Ground state of 8 particles with the inverse-cube repulsion 1/r³ in a 3D harmonic trap

8 identical classical particles move in 3 dimensions, each with the energy U = ρ²/2 at distance ρ from the centre. Each of the 28 pairs adds v = 1/r³, with r the straight-line distance. Enclose the lowest energy E₀ over all configurations.

Bounds are rounded outwards (lower ones down, upper ones up). Gaps come from the printed bounds.

The tangent in r² at r = 1.89 gives v ≥ 0.3703 − 0.062199r² (rounded outwards). As Σ_pairs r² ≤ 8 Σρ², each particle is left with U − 0.497592ρ² ≥ 0, and E₀ ≥ 10.36.

The best of 600 numerical descents (point group D4d), with its particles grouped by ρ, and with distances and energies from the unrounded positions:
particles | ρ | nearest r | ΣU | Σv within
8 | 1.322 | 1.559 | 6.992 | 4.662
The total, verified and rounded up, gives E₀ ≤ 11.654.

Let K(x, x′) = Σ_m K_m(ρ, ρ′) P_m(cos γ), with Legendre polynomials of the angle γ at the centre. If each K_m is a positive semidefinite form in a few functions of ρ, then Σ_ij K, with i = j included, is a sum of squares. Subtracting it and sharing the one-body terms among the pairs gives E₀ ≥ 28 min [v − 2K(x, x′) + W(x) + W(x′)] with W = [U − K(x, x)]/7. With functions adapted to the trial configuration above, a semidefinite program picks K at sampled positions, and the minimum is then bounded rigorously on small cells, and far out by the growth of U. Its dual, the relaxed optimum, is a pair distribution that no configuration need have. The table gives its (uncertified) particle count and mean ρ. Gaps are relative to 8a|v′(a)| = 6.32, with a = 1.56 the median nearest distance.
functions for m = 0, 1, … | relaxed optimum | lower bound | gap | seconds
3 1 | 8 at 1.25 | 10.39 | 20% | 6.5
3 1 1 1 | 8 at 1.23 | 10.975 | 11% | 6.4
4 2 2 1 1 | 8 at 1.32 | 11.592 | 0.98% | 7.2
4 3 2 2 1 1 1 | 8 at 1.32 | 11.591 | 1.0% | 7.5
5 3 3 3 2 2 1 1 1 | 8 at 1.32 | 11.606 | 0.76% | 8.6
Where the bound falls, the larger basis gained less than was lost in solving and verifying.

A harmonic costs nothing on a thin shell where its own sum vanishes. On the trial's largest row, the unrounded angles give Σ_ij P_m(cos γ) = 0, 0.11, 0, 8.39, 22.41, 4.56, 3.84, 1.78 for m = 1 to 8. Of the best kernel's gap of 0.048 (with shares from unrounded values), 69% is the trial's Σ_ij K, led by m = 7 (42%) and m = 2 (27%). Passing from sampled positions to whole cells loses 2%, and the rest is pairs above the minimum.

In all, 11.606 ≤ E₀ ≤ 11.654, a gap of 0.76% against the tangent's 20%.